Density-matrix conditions for a sawtooth ring of 5 triangles in the extended Hubbard model

The 10 sites have one orbital each, and the 15 bonds are 1–2–3–4–5, 1–5, 1–6, 1–7, 2–6, 2–8, 3–8, 3–9, 4–9, 4–10, 5–7 and 5–10. The Hamiltonian is H = −t Σ hᵢⱼ + U Σ nᵢ↑nᵢ↓ + V Σ (nᵢ − 1)(nⱼ − 1), where hᵢⱼ = Σσ (c†ᵢσ cⱼσ + h.c.) hops along a bond. Here t = −1, U = 4 and V = 1 on the bonds, so energies are in units of |t|.

We bound E₀, the lowest energy of this finite lattice model with eight electrons and any spin, by minimizing ⟨H⟩ under conditions that every two-electron density matrix obeys. The dual solutions are verified in interval arithmetic.

Bounds are rounded outwards (lower ones down, upper ones up, after a tiny safety margin that can shift even round values). Gaps, gains and their percentages come from the printed numbers.

The one-electron levels are −1.827 (twice), −1.338 (twice), −1.236, 0.209 (twice), 1.956 (twice) and 3.236, so eight free electrons close a shell below a gap of 0.102. The best determinant found, which breaks spin symmetry with |n↑ − n↓| up to 0.62, gives E₀ ≤ −8.324 and a Lanczos vector of spin 0 over 44,100 determinants gives E₀ ≤ −9.146, a correlation energy of 0.822.

Averaged over spin rotations and the 10 permutations of the sites that preserve H, the one- and two-electron density matrices have 306 distinct entries, which fix ⟨H⟩ and are tied by ⟨Σnᵢ⟩ = 8 and ⟨c†c(Σnᵢ − 8)⟩ = 0. Condition D asks for ⟨A†A⟩ ≥ 0 for every combination A of products cc, which gives blocks of 55 singlet and 45 triplet pairs. Alone, it lets all 28 electron pairs take the ground state of two electrons with the one-body terms divided by 7, after the products of charges are expanded. That energy is at least −1.5034 for a singlet and −1.5355 for a triplet, so E₀ ≥ 15 + 28×(−1.5355) = −27.9940. This puts 3.28 electrons in one orbital.

Q does the same for c†c†, and G for c†c less a constant, with 100 charge and 100 spin operators. T1 and T2 ask for ⟨A†A + AA†⟩ ≥ 0 with A made of ccc or of c†cc, in which three-electron terms cancel; T2 has 1000 spin-½ and 450 spin-3/2 operators. Symmetry splits the blocks further.

conditions | largest block | seconds | E₀ ≥ | gap/correlation energy
DQ | 31 | 0.3 | −14.369 | 635%
DG | 52 | 0.7 | −9.863 | 87%
DQG | 52 | 0.9 | −9.771 | 76%
DQG + T1 | 166 | 4.5 | −9.593 | 54%
DQG + T2 terms within a bond | 52 | 0.8 | −9.771 | 76%
DQG + T2 terms on any two sites | 144 | 1.6 | −9.756 | 74%
DQG + T1 + T2 | 504 | 110 | −9.407 | 32%

The optima found violate the missing conditions by these lowest eigenvalues, for A with a unit vector of coefficients over distinct products of spin orbitals.

optimum | Q (singlet, triplet) | G (charge, spin) | T1 (spin ½, 3/2) | T2 (spin ½, 3/2)
D | −2.3, −1.0 | −9.8, −2.2 | −2.6, −1.0 | −9.8, −2.2
DQ | imposed | −1.9, −1.2 | −0.48, −0.45 | −2.0, −1.4
DG | −0.13, ≥ 0 | imposed | −0.15, −0.013 | −0.15, −0.046
DQG | imposed | imposed | −0.041, −0.032 | −0.053, −0.043
DQG + T1 | imposed | imposed | imposed | −0.022, −0.022

A most violated T2 operator at the DQG optimum has 0.2%, 42.4% and 57.4% of its weight on one, two and three sites. Of the 0.364 that T1 and T2 gain together, T1 alone brings 49% and T2 within bonds 0%. Taking one block out of DQG lowers its unrounded bound by 4.575 for G's charge block, 0.517 for D's singlets, 0.175 for G's spin block, 0.092 for Q's singlets and 0.088 for D's triplets, and by under 0.001 for Q's triplets. Some of the uncertified optimal moments compare with the symmetry-averaged trial state's as follows.

moment | DQ | DQG | all five | trial state
⟨n₁⟩ | 0.831 | 0.906 | 0.914 | 0.934
⟨n₆⟩ | 0.769 | 0.694 | 0.686 | 0.666
⟨n₁↑n₁↓⟩ | 0.007 | 0.116 | 0.134 | 0.156
⟨n₆↑n₆↓⟩ | 0.0002 | 0.011 | 0.015 | 0.017
⟨h₁₂⟩ | −0.344 | −0.762 | −0.791 | −0.856
⟨h₁₆⟩ | −0.394 | −0.747 | −0.736 | −0.721
⟨S₁·S₂⟩ | −0.020 | −0.103 | −0.113 | −0.121
⟨S₁·S₆⟩ | −0.009 | −0.071 | −0.057 | −0.041
natural occupation 3 | 1.110 | 1.366 | 1.397 | 1.478
natural occupation 4 | 1.110 | 1.366 | 1.397 | 1.478
natural occupation 5 | 0.917 | 1.167 | 1.075 | 0.847
natural occupation 6 | 0.917 | 0.159 | 0.182 | 0.167

As the electron number N varies, the first three rungs give these lower bounds.

N | best determinant | trial spin | E₀ ≤ | DQ | DG | DQG | last gap/correlation energy
4 | −2.990 | 0 | −3.500 | −5.281 | −3.645 | −3.640 | 27%
5 | −5.591 | 1/2 | −5.793 | −9.323 | −5.958 | −5.954 | 80%
6 | −6.893 | 0 | −7.323 | −11.459 | −7.741 | −7.646 | 75%
7 | −8.001 | 3/2 | −8.545 | −13.178 | −9.094 | −8.973 | 79%
8 | −8.324 | 0 | −9.146 | −14.369 | −9.863 | −9.771 | 76%
9 | −8.136 | 1/2 | −9.041 | −15.001 | −9.900 | −9.811 | 85%
10 | −7.118 | 0 | −8.438 | −15.001 | −9.075 | −8.979 | 41%